Two strictly correlated electrons in a double dot

In the continuous plane, the density ρ is a sum of normalized Gaussians ∝ exp(−a|r − R|²) with centres R on the z axis: weight 1.75 with a = 1 at z = 0 and weight 0.25 with a = 1 at z = 1.5. At distance d the two electrons repel with 1/d. V is the least mean repulsion of any plan, a joint distribution of their positions with density ρ.

Bounds on V are rounded outwards (lower ones down, upper ones up). Percentages come from the printed numbers.

Let s be the distance from the z axis. Each electron has ⟨z⟩ = 0.188, a variance of 0.746 in z, and ⟨s²⟩ = 0.500. The mean d² is at most about 4(0.746 + 0.500), which would need a fixed centre of mass. As 1/d is falling and convex in d², V ≥ 0.447, which misses by 14% of V (in percentages, the best upper bound below stands for V). Independent electrons would repel by 1.15 (uncertified).

Putting them on opposite sides of the axis keeps ρ and maximizes d² = (z − z′)² + (s + s′)², which leaves a transport problem in the half-plane of (z, s). On a mesh, a plan that pairs cells gives an upper bound. A bilinear Kantorovich potential with u(r) + u(r′) ≤ 1/d everywhere gives V ≥ ∫ρu. Both allow for the curvature of 1/d, at most 2/d³, inside the cells, and for the density beyond the mesh.
cells | V ≥ | V ≤ | gap/V | time
18×6 | 0.460 | 0.529 | 13% | 0.3 s
30×10 | 0.5046 | 0.5208 | 3.1% | 0.5 s
48×16 | 0.5137 | 0.5185 | 0.93% | 2 s
72×24 | 0.51581 | 0.51767 | 0.36% | 16 s
108×36 | 0.51649 | 0.51736 | 0.17% | 160 s

Moving the dots, with their shapes fixed (72×24 cells):
centres | V ≥ | V ≤
0, 0.375 | 0.5616 | 0.5640
0, 0.75 | 0.5499 | 0.5523
0, 2.25 | 0.4837 | 0.4855

The rest is uncertified, from the finest mesh. For an electron at a given z, the table has the density per unit length, the mean number to its left, its partner's mean position and distance, u on and off the axis, and half the Hartree potential on the axis, which an independent partner would give. Only the potentials' slopes are comparable.
z | per length | number to the left | partner's z | distance | u, s = 0 | u, s = 0.6 | ½v_H
−1 | 0.36 | 0.14 | 0.6 | 1.9 | 0.217 | 0.172 | 1.05
−0.5 | 0.77 | 0.42 | 0.9 | 1.9 | 0.360 | 0.294 | 1.44
0 | 1.00 | 0.88 | 0.9 | 2.0 | 0.464 | 0.367 | 1.65
0.5 | 0.82 | 1.35 | −0.7 | 1.9 | 0.424 | 0.332 | 1.52
1 | 0.47 | 1.67 | −0.5 | 1.9 | 0.278 | 0.223 | 1.20
1.5 | 0.25 | 1.85 | −0.3 | 2.0 | 0.139 | 0.106 | 0.90
2 | 0.13 | 1.94 | −0.1 | 2.3 | 0.025 | 0.005 | 0.67

The plan has a correlation coefficient of −0.50 along the axis and −0.63 across it. Its mean d² is 3.867, against the limit of 4.98, and d has mean 1.954 and spread 0.22. With 1.53 electrons below z = 0.75, both lie on one side of it with probability 0.53; the least possible is 0.53, and independence gives 0.64.